Both bounds from the moments of r₁₂: masses 1 and 1 with the repulsion e^(−r/4)/(2r)

In the 3D continuum, two particles around a fixed centre have, in scaled units,
H = p₁²/2 + p₂²/2 − 1/r₁ − 1/r₂ + V, with V = e^(−r₁₂/4)/(2r₁₂).
Bound the lowest energy E.

Final and intermediate bounds are rounded outwards (lower ones down, upper ones up), with their terms rounded in the safe direction and Δ down. Gaps come from the printed bounds.

1. The bare state. Without V the ground state is φ = exp(−r₁ − r₂), at −1, and the next level is 3/8 higher. That alone gives E ≥ −1. Convolving the two clouds gives u = r₁₂ the density (u²/2 + u³ + 2u⁴/3)e^(−2u), so
⟨u⟩ = 35/16, ⟨u²⟩ = 6, ⟨u³⟩ = 315/16, ⟨u⁴⟩ = 75;
⟨ue^(u/4)⟩ ≈ 4.567349, ⟨u²e^(u/4)⟩ ≈ 14.45835, ⟨u³e^(u/4)⟩ ≈ 54.61048, ⟨u⁴e^(u/4)⟩ ≈ 239.0754, ⟨u⁵e^(u/4)⟩ ≈ 1188.605;
⟨e^(−u/4)/u⟩ = 2824/6561, ⟨e^(−u/4)⟩ = 35392/59049, ⟨ue^(−u/4)⟩ ≈ 1.149840, ⟨u²e^(−u/4)⟩ ≈ 2.777214, ⟨u³e^(−u/4)⟩ ≈ 8.044186.

2. Lower bounds. For any f(u), write ⟨f⟩φ as fφ plus a part orthogonal to φ. A state's overlap with the first is limited by its ⟨V⟩, and with the second by its excitation energy, through Cauchy–Schwarz. So E ≥ −1 + Δ whenever 0 < Δ < 3/8 and ⟨f⟩²/Δ ≥ ⟨f²/V⟩ + Var f/(3/8 − Δ).
f = 1 is Bazley's choice: ⟨1/V⟩ ≤ 9.1347 allows Δ = 0.1094, so E ≥ −0.8906.
f = 1 − 0.17u: f² = 1 − 0.34u + 0.0289u², ⟨f⟩ ≥ 0.62812, ⟨f²/V⟩ ≤ 2.4596 and Var f ≤ 0.03511. As 0.62812²/0.1508 ≥ 2.4596 + 0.03511/(3/8 − 0.1508), E ≥ −0.8492.
f = 1 − 0.3u + 0.024u²: f² = 1 − 0.6u + 0.138u² − 0.0144u³ + 0.000576u⁴, ⟨f⟩ ≥ 0.48775, ⟨f²/V⟩ ≤ 1.3411 and Var f ≤ 0.03730. As 0.48775²/0.1572 ≥ 1.3411 + 0.03730/(3/8 − 0.1572), E ≥ −0.8428.

3. Upper bounds. The trial state g(u)φ lies ⟨g′² + Vg²⟩/⟨g²⟩ above −1.
g = 1: E ≤ −1 + 0.21522 ≤ −0.7847.
g = 1 + 0.25u: g² = 1 + 0.5u + 0.0625u² and g′² = 0.0625, so E ≤ −1 + (0.0625 + 0.40099)/2.4687 ≤ −0.8122.
A quadratic term would gain less than 0.0004 (uncertified).

Result: −0.8428 ≤ E ≤ −0.8122. Relative to the trial energy's rise above step 1, 0.1878, the gaps are 41.7% (constant f), 19.7% (linear f) and 16.3% (quadratic f).

Second case. Two particles around a fixed centre have, in scaled units,
H = p₁²/2 + p₂²/2 − 1/r₁ − 1/r₂ + V, with V = e^(−r₁₂/4)/(3r₁₂).

1. The bare state. As in the last case.

2. Lower bounds. Now E ≥ −1 + Δ whenever 0 < Δ < 3/8 and ⟨f⟩²/Δ ≥ ⟨f²/V⟩ + Var f/(3/8 − Δ).
f = 1 is Bazley's choice: ⟨1/V⟩ ≤ 13.703 allows Δ = 0.07297, so E ≥ −0.92703.
f = 1 − 0.18u: f² = 1 − 0.36u + 0.0324u², ⟨f⟩ ≥ 0.60625, ⟨f²/V⟩ ≤ 3.3952 and Var f ≤ 0.03937. As 0.60625²/0.10381 ≥ 3.3952 + 0.03937/(3/8 − 0.10381), E ≥ −0.89619.
f = 1 − 0.33u + 0.028u²: f² = 1 − 0.66u + 0.1649u² − 0.01848u³ + 0.000784u⁴, ⟨f⟩ ≥ 0.44612, ⟨f²/V⟩ ≤ 1.6316 and Var f ≤ 0.04160. As 0.44612²/0.11122 ≥ 1.6316 + 0.04160/(3/8 − 0.11122), E ≥ −0.88878.

3. Upper bounds. The trial state g(u)φ lies ⟨g′² + Vg²⟩/⟨g²⟩ above −1.
g = 1: E ≤ −1 + 0.14348 = −0.85652.
g = 1 + 0.14u: g² = 1 + 0.28u + 0.0196u² and g′² = 0.0196, so E ≤ −1 + (0.0196 + 0.20693)/1.7301 ≤ −0.86906.
A quadratic term would gain less than 0.0003 (uncertified).

Result: −0.88878 ≤ E ≤ −0.86906. Relative to the trial energy's rise above step 1, 0.13094, the gaps are 44.3% (constant f), 20.7% (linear f) and 15.1% (quadratic f).

Third case. Two particles around a fixed centre have, in scaled units,
H = p₁²/2 + p₂²/2 − 1/r₁ − 1/r₂ + V, with V = e^(−r₁₂/4)/(4r₁₂).

1. The bare state. As in the last case.

2. Lower bounds. Now E ≥ −1 + Δ whenever 0 < Δ < 3/8 and ⟨f⟩²/Δ ≥ ⟨f²/V⟩ + Var f/(3/8 − Δ).
f = 1 is Bazley's choice: ⟨1/V⟩ ≤ 18.270 allows Δ = 0.05473, so E ≥ −0.94527.
f = 1 − 0.19u: f² = 1 − 0.38u + 0.0361u², ⟨f⟩ ≥ 0.58437, ⟨f²/V⟩ ≤ 4.1785 and Var f ≤ 0.04386. As 0.58437²/0.07892 ≥ 4.1785 + 0.04386/(3/8 − 0.07892), E ≥ −0.92108.
f = 1 − 0.34u + 0.03u²: f² = 1 − 0.68u + 0.1756u² − 0.0204u³ + 0.0009u⁴, ⟨f⟩ ≥ 0.43625, ⟨f²/V⟩ ≤ 2.0716 and Var f ≤ 0.04167. As 0.43625²/0.08589 ≥ 2.0716 + 0.04167/(3/8 − 0.08589), E ≥ −0.91411.

3. Upper bounds. The trial state g(u)φ lies ⟨g′² + Vg²⟩/⟨g²⟩ above −1.
g = 1: E ≤ −1 + 0.10761 = −0.89239.
g = 1 + 0.1u: g² = 1 + 0.2u + 0.01u² and g′² = 0.01, so E ≤ −1 + (0.01 + 0.14045)/1.4975 ≤ −0.89953.
A quadratic term would gain less than 0.0002 (uncertified).

Result: −0.91411 ≤ E ≤ −0.89953. Relative to the trial energy's rise above step 1, 0.10047, the gaps are 45.5% (constant f), 21.4% (linear f) and 14.5% (quadratic f).